Testing the harmonic approximation for a sextic potential in three dimensions

(a) A particle in three dimensions has H = −∇² + V with V = r⁶ + r⁴/2 + r²/2 (ħ²/2m = 1). E₀ is its lowest energy with angular momentum ℓ = 1. Let C be the estimate of E₀ from the harmonic approximation at the minimum of V. Prove or refute the claim E₀ ≥ C.
(b) As in (a), with ℓ = 2.
(c) As in (a), with ℓ = 3.

Bounds are rounded outwards (lower ones down, upper ones up), and in the proof C is rounded towards E₀. Gaps and percentages come from the rounded numbers as printed.

(a) Writing ψ = rYf(r), with Y a spherical harmonic, makes f a radial function in 5 dimensions, with ∇²f = f″ + 4f′/r and weight r⁴.

V is least at r = 0, where V ≈ (1/2)r², a 5-dimensional oscillator. So C = 5√(1/2) = 5√2/2 < 3.536.

For real W(r), integrating ‖f′ + Wf‖² by parts gives H = A†A + U, with A = d/dr + W and U = V + div W − W², where div W = W′ + 4W/r (it is enough to treat f that vanish near r = 0). As A†A ≥ 0, E₀ ≥ inf U, and a number lies under U if the difference can be written with no negative term. With W = ar, U = r⁶ + r⁴/2 + (1/2 − a²)r² + 5a, and inf U is largest near a = 2.28. For W = 2r,
  div W = 10 and W² = 4r²
  U = r⁶ + r⁴/2 − 7r²/2 + 10
  U − 31/4 = r⁶ + r⁴/2 − 7r²/2 + 9/4 = (r² − 1)²(r² + 9/4) + r⁴/4 ≥ 0
so E₀ ≥ 31/4 = 7.75. That exceeds C, so the claim is true here.

Upper bound. The mean energy of any trial state is at least E₀. The state f = e^(−ar²/2) has ⟨rⁿ⁺²⟩/⟨rⁿ⟩ = (n + 5)/(2a), and kinetic energy 5a/2. So ⟨H⟩ = 5a/2 + 315/(8a³) + 35/(8a²) + 5/(4a), which has a minimum near a = 2.79, and a = 3 gives E₀ ≤ 15/2 + 35/24 + 35/72 + 5/12 = 355/36 < 9.862.

A more flexible state does better. Take f = (1 + 5r²/4)φ with φ = e^(−15r²/8), so that f′/φ = −75r³/16 − 5r/4. Averaging over the normalized φ², ⟨rⁿ⁺²⟩/⟨rⁿ⟩ = 2(n + 5)/15, so ⟨r²⟩ = 2/3, ⟨r⁴⟩ = 28/45, ⟨r⁶⟩ = 56/75, ⟨r⁸⟩ = 1232/1125 and ⟨r¹⁰⟩ = 32032/16875. Then
  norm = ⟨25r⁴/16 + 5r²/2 + 1⟩ = 35/36 + 5/3 + 1 = 131/36
  kinetic = ⟨5625r⁶/256 + 375r⁴/32 + 25r²/16⟩ = 525/32 + 175/24 + 25/24 = 2375/96
  potential = ⟨25r¹⁰/16 + 105r⁸/32 + 97r⁶/32 + 7r⁴/4 + r²/2⟩ = 2002/675 + 539/150 + 679/300 + 49/45 + 1/3 = 27661/2700
and E₀ ≤ (2375/96 + 27661/2700)/(131/36) < 9.615.

So 7.750 ≤ E₀ ≤ 9.615, a gap of 19% of the height above the bottom of the well. Numerically (uncertified) E₀ ≈ 9.5739. On the same scale the lower bound misses it by 19%, and the upper bounds 9.862 and 9.615 by 3.0% and 0.43%. C ≈ 3.5355 lies below the numerical E₀ by 63% of that scale.

(b) Writing ψ = r²Yf(r), with Y a spherical harmonic, makes f a radial function in 7 dimensions, with ∇²f = f″ + 6f′/r and weight r⁶.

V is least at r = 0, where V ≈ (1/2)r², a 7-dimensional oscillator. So C = 7√(1/2) = 7√2/2 < 4.950.

For real W(r), integrating ‖f′ + Wf‖² by parts gives H = A†A + U, with A = d/dr + W and U = V + div W − W², where div W = W′ + 6W/r (it is enough to treat f that vanish near r = 0). With W = ar, U = r⁶ + r⁴/2 + (1/2 − a²)r² + 7a, and inf U is largest near a = 2.65. For W = 3r,
  div W = 21 and W² = 9r²
  U = r⁶ + r⁴/2 − 17r²/2 + 21
  U − 101/8 = r⁶ + r⁴/2 − 17r²/2 + 67/8 = (r² − 3/2)²(r² + 27/8) + (1/8)(r² − 5/2)² ≥ 0
so E₀ ≥ 101/8 = 12.625. That exceeds C, so the claim is true here.

Upper bound. The state f = e^(−ar²/2) has ⟨rⁿ⁺²⟩/⟨rⁿ⟩ = (n + 7)/(2a), and kinetic energy 7a/2. So ⟨H⟩ = 7a/2 + 693/(8a³) + 63/(8a²) + 7/(4a), which has a minimum near a = 3.11, and a = 3 gives E₀ ≤ 21/2 + 77/24 + 7/8 + 7/12 = 91/6 < 15.167.

A more flexible state does better. Take f = (1 + 4r²/3)φ with φ = e^(−2r²), so that f′/φ = −16r³/3 − 4r/3. Averaging over the normalized φ², ⟨rⁿ⁺²⟩/⟨rⁿ⟩ = (n + 7)/8, so ⟨r²⟩ = 7/8, ⟨r⁴⟩ = 63/64, ⟨r⁶⟩ = 693/512, ⟨r⁸⟩ = 9009/4096 and ⟨r¹⁰⟩ = 135135/32768. Then
  norm = ⟨16r⁴/9 + 8r²/3 + 1⟩ = 7/4 + 7/3 + 1 = 61/12
  kinetic = ⟨256r⁶/9 + 128r⁴/9 + 16r²/9⟩ = 77/2 + 14 + 14/9 = 973/18
  potential = ⟨16r¹⁰/9 + 32r⁸/9 + 29r⁶/9 + 11r⁴/6 + r²/2⟩ = 15015/2048 + 1001/128 + 2233/512 + 231/128 + 7/16 = 44555/2048
and E₀ ≤ (973/18 + 44555/2048)/(61/12) < 14.914.

So 12.625 ≤ E₀ ≤ 14.914, a gap of 15% of the height above the bottom of the well. Numerically (uncertified) E₀ ≈ 14.8520. On the same scale the lower bound misses it by 15%, and the upper bounds 15.167 and 14.914 by 2.1% and 0.42%. C ≈ 4.9497 lies below the numerical E₀ by 67% of that scale.

(c) Writing ψ = r³Yf(r), with Y a spherical harmonic, makes f a radial function in 9 dimensions, with ∇²f = f″ + 8f′/r and weight r⁸.

V is least at r = 0, where V ≈ (1/2)r², a 9-dimensional oscillator. So C = 9√(1/2) = 9√2/2 < 6.37.

For real W(r), integrating ‖f′ + Wf‖² by parts gives H = A†A + U, with A = d/dr + W and U = V + div W − W², where div W = W′ + 8W/r (it is enough to treat f that vanish near r = 0). With W = ar, U = r⁶ + r⁴/2 + (1/2 − a²)r² + 9a, and inf U is largest near a = 2.98. For W = 3r,
  div W = 27 and W² = 9r²
  U = r⁶ + r⁴/2 − 17r²/2 + 27
  U − 149/8 = r⁶ + r⁴/2 − 17r²/2 + 67/8 = (r² − 3/2)²(r² + 27/8) + (1/8)(r² − 5/2)² ≥ 0
so E₀ ≥ 149/8 > 18.62. That exceeds C, so the claim is true here.

Upper bound. The state f = e^(−ar²/2) has ⟨rⁿ⁺²⟩/⟨rⁿ⟩ = (n + 9)/(2a), and kinetic energy 9a/2. So ⟨H⟩ = 9a/2 + 1287/(8a³) + 99/(8a²) + 9/(4a), which has a minimum near a = 3.39, and a = 7/2 gives E₀ ≤ 63/4 + 1287/343 + 99/98 + 9/14 = 29025/1372 < 21.16.

A more flexible state does better. Take f = (1 + 3r²)φ with φ = e^(−9r²/4), so that f′/φ = 3r/2 − 27r³/2. Averaging over the normalized φ², ⟨rⁿ⁺²⟩/⟨rⁿ⟩ = (n + 9)/9, so ⟨r²⟩ = 1, ⟨r⁴⟩ = 11/9, ⟨r⁶⟩ = 143/81, ⟨r⁸⟩ = 715/243 and ⟨r¹⁰⟩ = 12155/2187. Then
  norm = ⟨9r⁴ + 6r² + 1⟩ = 11 + 6 + 1 = 18
  kinetic = ⟨729r⁶/4 − 81r⁴/2 + 9r²/4⟩ = 1287/4 − 99/2 + 9/4 = 549/2
  potential = ⟨9r¹⁰ + 21r⁸/2 + 17r⁶/2 + 7r⁴/2 + r²/2⟩ = 12155/243 + 5005/162 + 2431/162 + 77/18 + 1/2 = 24470/243
and E₀ ≤ (549/2 + 24470/243)/18 = 182347/8748 < 20.85.

So 18.62 ≤ E₀ ≤ 20.85, a gap of 11% of the height above the bottom of the well. Numerically (uncertified) E₀ ≈ 20.777. On the same scale the lower bound misses it by 10%, and the upper bounds 21.16 and 20.85 by 1.8% and 0.35%. C ≈ 6.364 lies below the numerical E₀ by 69% of that scale.